Two qubits with Heisenberg exchange, and one mode with transverse coupling

With Pauli matrices X, Y, Z and an untruncated oscillator a, in units of a's quantum,
H = 0.5(Z₁ + Z₂) + 0.25(X₁X₂ + Y₁Y₂ + Z₁Z₂) + a†a + 0.6(X₁ + X₂)(a + a†).
Bound the ground energy E from below, by sums of squares and by constraints on the ground state's moments.

Bounds are rounded outwards (lower ones down, upper ones up). Gaps and percentages come from the printed numbers, unless stated otherwise.

H is real and commutes with Z₁Z₂(−1)^(a†a) and the relabelling (2 → 1, 1 → 2). A Ritz state with up to 12 quanta gives E ≤ −1.43601815, which is S ≈ 0.686 below the uncoupled level at −0.750. Dropping the square A†A with A = 0.6(X₁ + X₂) + a leaves −0.72 + 0.5(Z₁ + Z₂) − 0.47X₁X₂ + 0.25(Y₁Y₂ + Z₁Z₂), so E ≥ −1.7023, a gap of 0.39 S.

Any other squares A†A may be dropped too, if what remains acts on the qubits alone. Letting A combine a, a† and qubit operators of the same symmetry gives −1.4892, closing 80% of that gap. Further terms in A, the best pair first, with the runners-up in brackets:
X₁X₂a and X₁X₂a†: −1.4407, 98% closed (in their place, the pair with Z₁Z₂a would reach about −1.4662 and that with Y₁Y₂a −1.4698).
Y₁Y₂a and Y₁Y₂a†: −1.4379, 99% closed (in their place, the pair with Z₁Z₂a would reach about −1.4379 and that with (Z₁a + Z₂a) −1.4407).
(i(X₁Y₂a + Y₁X₂a)) and (i(X₁Y₂a† + Y₁X₂a†)): −1.43658, 99.8% closed (in their place, the pair with (Z₁a + Z₂a) would reach about −1.43659 and that with Z₁Z₂a −1.43785).

Pruned and rounded, such a certificate is H = R + Σ Qᵢⱼvᵢ†vⱼ, with Q positive semidefinite and given by its lower triangle:
v = (X₁ + X₂, i(Y₁ + Y₂), X₁Z₂ + Z₁X₂, i(Y₁Z₂ + Z₁Y₂), a, a†, X₁X₂a, X₁X₂a†),
Q = [0.372; −0.103, 0.085; 0.103, −0.043, 0.085; −0.021, 0.022, −0.022, 0.009; 0.291, −0.068, 0.044, −0.005, 0.328; 0.009, −0.068, −0.044, −0.005, 0, 0.172; 0.291, −0.044, 0.068, −0.005, 0.166, 0, 0.328; 0.009, 0.044, 0.068, −0.005, 0, −0.166, 0, 0.172].
Expanding reproduces H's terms with oscillators, here up to adjoints and relabelling:
X₁a: 0.291 + 0.009 + 0.291 + 0.009 = 0.6
a†a: 0.328 + 0.172 + 0.328 + 0.172 = 1
iY₁a: 0.068 − 0.068 + 0.068 − 0.068 = 0
X₁Z₂a: 0.044 − 0.044 + 0.044 − 0.044 = 0
iY₁Z₂a: 0.005 − 0.005 + 0.005 − 0.005 = 0
X₁X₂a†a: 2·0.166 − 2·0.166 = 0
What remains is R = −1.446 − 0.008X₁X₂ − 0.006(Y₁Y₂ + Z₁Z₂), whose lowest eigenvalue gives E ≥ −1.454. This short version closes 93% of the first gap.

Allowing every A that is linear in the oscillator is the same as minimizing ⟨H⟩ over moments of degree 2 with all ⟨A†A⟩ ≥ 0, and gives −1.43653. An eigenstate also has ⟨[H, O]⟩ = 0, which that optimum violates. For example, with shares from unrounded bounds:
[H, X₁a] = −0.6 − 0.6X₁X₂ − X₁a + iY₁a + 0.5i(Y₁Z₂a − Z₁Y₂a) has the mean 0.0032. Imposed alone, it closes 2.1% of what is left.
[H, X₁X₂a²] = −1.2(X₁a + X₂a) − 2X₁X₂a² + i(X₁Y₂a² + Y₁X₂a²) has the mean 0.0074. Imposed alone, it closes under 1% of what is left.
[H, iY₁Z₂a] = 0.6(Y₁Y₂ − Z₁Z₂) + 0.5(X₁a − X₂a) + X₁Z₂a − iY₁Z₂a + 1.2(Y₁Y₂a² + Y₁Y₂a†a − Z₁Z₂a² − Z₁Z₂a†a) has the mean 0.0032. Imposed alone, it closes under 1% of what is left.
A ground state has ⟨O†[H, O]⟩ ≥ 0 as well, since O cannot lower its energy. One case limits the fourth moment:
O = a²: ⟨1.2(X₁a†²a + X₂a†²a) + 2a†²a²⟩ ≤ 0.

In the table O runs over the products whose commutator fits the degree, and ⟨Oᵢ†[H, Oⱼ]⟩ is a positive matrix.
constraints | moments | lower bound | gap/S | time
degree 2: squares | 19 | −1.43653 | 7.5e-4 | 10 ms
and [H, O] | 19 | −1.43636 | 5.0e-4 | 20 ms
and O†[H, O] | 19 | −1.43632 | 4.4e-4 | 20 ms
degree 4: squares alone | 44 | −1.43653 | 7.5e-4 | 20 ms
and O†[H, O] for O = a² | 44 | −1.436093 | 1.1e-4 | 20 ms
and [H, O] | 44 | −1.436043 | 3.6e-5 | 20 ms
and O†[H, O] | 44 | −1.43601870* | 8.0e-7 | 0.1 s
*Proved, but the solver was too inaccurate to tell whether these constraints give more.
Squares of degree 4 alone gain nothing, as their quartic terms cannot cancel. The solver's residuals are bounded with the ground state's ‖aᵏψ‖ ≤ 1.2ᵏ, which follows from taking those powers for O. Maximizing ⟨H⟩ under the last row's constraints gives E ≤ −1.4360174 with no trial state.

With ⟨H⟩ held below the Ritz bound, the sixth row encloses these moments of the equal mixture of ground states:
moment | first row's optimum (uncertified) | proved
⟨Z₁⟩ | −0.491 | [−0.492, −0.489]
⟨X₁X₂⟩ | 0.740 | [0.742, 0.745]
⟨Y₁Y₂⟩ | −0.047 | [−0.0524, −0.0514]
⟨Z₁Z₂⟩ | 0.306 | [0.307, 0.310]
⟨X₁a⟩ | −0.911 | [−0.913, −0.910]
⟨a²⟩ | 1.093 | [1.092, 1.096]
⟨a†a⟩ | 0.990 | [0.990, 0.995]